Two-electron density-matrix bounds for MgBH₂ with B–H1 at 1.5 Å, (3e, 6o)

The model geometry is planar C2v, with these bond lengths in Å: Mg–B 2.34; each B–H 1.22. Angle: H1–B–H2 115°. From there B–H1 is set to 1.5 Å, the pieces moving rigidly. H is the Coulomb Hamiltonian of 3 electrons in the 6 natural orbitals of a ²A′ CASSCF/cc-pVDZ solution, with 8 inner orbitals (7 a′, 1 a″) kept full. This finite model is defined by its integrals in double precision, and its lower bounds say nothing about the continuum.

Orbitals (Cs labels; main atomic weights; outer means beyond the valence shells):
1 (a′): σ(B–H1); H1 1s 53%, B 2p 36%
2 (a′): on Mg; Mg 3s 59%, Mg 3p 26%
3 (a′): σ*(B–H1); H1 1s 46%, B 2p 36%
4 (a′): outer
5 (a″): partly outer
6 (a″): outer H1 p

The determinant Φ with occupations |210000⟩ and unpaired spins up lies at −225.3559 hartree. E is H's lowest doublet eigenvalue, in millihartree (mEh) from there, and −E will be called the correlation energy. How closely does each positivity condition bound E, and what does it forbid?

Energy bounds are rounded outwards (lower ones down, upper ones up). The gaps and percentages that follow come from the printed numbers, and are rounded up where marked ≤ and down where marked ≥.

⟨H⟩ is linear in the one- and two-electron density matrices (the moments), so its minimum under conditions that every state obeys is a lower bound, here certified in interval arithmetic. The minimizing moments are called the optimum. With annihilators a, occupations n = a†a and their total N, ⟨B†B⟩ ≥ 0 for any linear combination B of monomials aa (D), a†a† (Q) or a†a (G). For aaa (T1) or a†aa (T2), the three-electron terms cancel in ⟨B†B + BB†⟩ ≥ 0. With S_z = S = 1/2, the sum rules are ⟨X(N↑ − 2)⟩ = ⟨X(N↓ − 1)⟩ = ⟨XS₊⟩ = 0 for X = 1 or a†a. They fix 1 ↑↑, 2 ↑↓ and 0 ↓↓ electron pairs, and 6, 20 and 10 hole pairs. The 500 distinct moments fill blocks of these sizes.
operators | A′ | A″
D, Q, ΔS_z = 0 | 20 | 16
D, Q, ΔS_z = ±1 | 7 | 8
G, ΔS_z = 0 | 40 | 32
G, ΔS_z = ±1 | 20 | 16
T1, ΔS_z = ±1/2 | 44 | 46
T1, ΔS_z = ±3/2 | 8 | 12
T2, ΔS_z = ±1/2 | 156 | 150
T2, ΔS_z = ±3/2 | 44 | 46

H couples Φ by V = 144 mEh to a function with occupations |012000⟩ that lies Δ = 1066 above it, so those two alone reach about Δ/2 − √(V² + Δ²/4) = −19. Full CI (36 ²A′ functions) gives a state Ψ with the leading weights |210000⟩ 0.978, |012000⟩ 0.016, |010200⟩ 0.0030, |010020⟩ 0.0029 and occupations 1.955, 1.000, 0.032, 0.006, 0.006, 0.000. Ψ proves E ≤ −29.6257 and is numerically exact, so a lower bound's gap to that is its own slack. Among cheaper upper bounds, CISD (26 functions) gives −29.6196, with excitations counted by orbital occupations.

In the ladder, Pauli caps each spin orbital at one electron. An eigenvalue is the least value of a condition's mean square over B with coefficients of norm 1, and the last column has those below −10⁻⁵ of the next two conditions, at each optimum.
conditions | E ≥ | gap | gap over −E | seconds | eigenvalues
D | −137.4 | 107.7743 | 364% | 0.2 | Q −0.50, G −0.78
D+Pauli | −137.4 | 107.7743 | 364% | 0.2 | Q −0.50, G −0.78
DQ | −30.879 | 1.2533 | 4.2% | 0.3 | G −0.0065, T1 −0.0083
DG | −29.6263 | 0.0006 | 0.0020% | 0.4 | –
DQG | −29.6263 | 0.0006 | 0.0020% | 0.5 | –
DQG+T1 | −29.6263 | 0.0006 | 0.0020% | 1.0 | –
DQG+T2 | −29.6258 | 0.0001 | ≤ 0.00034% | 3.9 | –
DQG+T1+T2 | −29.6258 | 0.0001 | ≤ 0.00034% | 4.4 | –

The D+Pauli optimum violates Q, for example on orbital 2 [on Mg]. For B = a†₂↑a†₂↓, B†B = (1−n₂↑)(1−n₂↓) = 1 − n₂↑ − n₂↓ + n₂↑n₂↓ has the rounded mean 0.000 in Ψ, but −0.479 in that optimum. In all, Q closes 99% of the D+Pauli gap. Imposing this inequality alone gives E ≥ −51.9, or 80% of the gain from Q.

The DQ optimum violates G, for example on orbitals 1 [σ(B–H1)], 2 [on Mg], 3 [σ*(B–H1)] and 4 [outer]. Take B₁ = a†₃↑a₁↑, B₂ = a†₁↓a₃↓ and B₃ = a†₂↑a₄↑.
rounded mean of | Ψ | DQ
B₁†B₁ = n₁↑(1−n₃↑) = n₁↑ − n₁↑n₃↑ | 0.978 | 0.977
B₂†B₂ = (1−n₁↓)n₃↓ = n₃↓ − n₁↓n₃↓ | 0.016 | 0.017
B₃†B₃ = (1−n₂↑)n₄↑ = n₄↑ − n₂↑n₄↑ | 0.000 | 0.002
B₁†B₂ = a†₁↑a₃↑a†₁↓a₃↓ = a†₁↑a†₁↓a₃↓a₃↑ | −0.125 | −0.126
B₁†B₃ = a†₁↑a₃↑a†₂↑a₄↑ = a†₁↑a†₂↑a₄↑a₃↑ | −0.004 | −0.046
B₂†B₃ = a†₃↓a₁↓a†₂↑a₄↑ = −a†₂↑a†₃↓a₄↑a₁↓ | 0.001 | 0.000
For B = B₁ + 5B₂ + 5B₃, the last column gives ⟨B†B⟩ = 0.977 + 25×0.017 + 25×0.002 − 10×0.126 − 10×0.046 + 50×0.000 = −0.268, against 0.138 in Ψ. In all, G closes 99.95% of the DQ gap. Imposing this 3×3 block alone gives E ≥ −30.667, or 17% of the gain from G. All of G on these 4 orbitals gives E ≥ −29.962, or 73% of that gain.

The optima's moments, here and above, are uncertified. In this selection, n with no arrow counts both spins.
rounded mean of | Ψ | DQG+T1+T2 | DQG+T1 | DQG | DQ
n₁ | 1.955 | 1.955 | 1.955 | 1.955 | 1.954
n₂ | 1.000 | 1.000 | 1.000 | 1.000 | 0.997
n₃ | 0.032 | 0.032 | 0.032 | 0.032 | 0.035
n₄ | 0.006 | 0.006 | 0.006 | 0.006 | 0.007
n₅ | 0.006 | 0.006 | 0.006 | 0.006 | 0.006
n₆ | 0.000 | 0.000 | 0.000 | 0.000 | 0.001
a†₃↑a†₃↓a₁↓a₁↑ | −0.125 | −0.125 | −0.125 | −0.125 | −0.126
a†₄↑a†₄↓a₁↓a₁↑ | −0.054 | −0.054 | −0.054 | −0.054 | −0.058
a†₅↑a†₅↓a₁↓a₁↑ | −0.053 | −0.053 | −0.053 | −0.053 | −0.056

So −29.6258 ≤ E ≤ −29.6257. CISD provably holds at least 29.6196/29.6263 ≥ 99.9% of the correlation energy by DQG, and 29.6196/29.6258 ≥ 99.9% by DQG+T1+T2.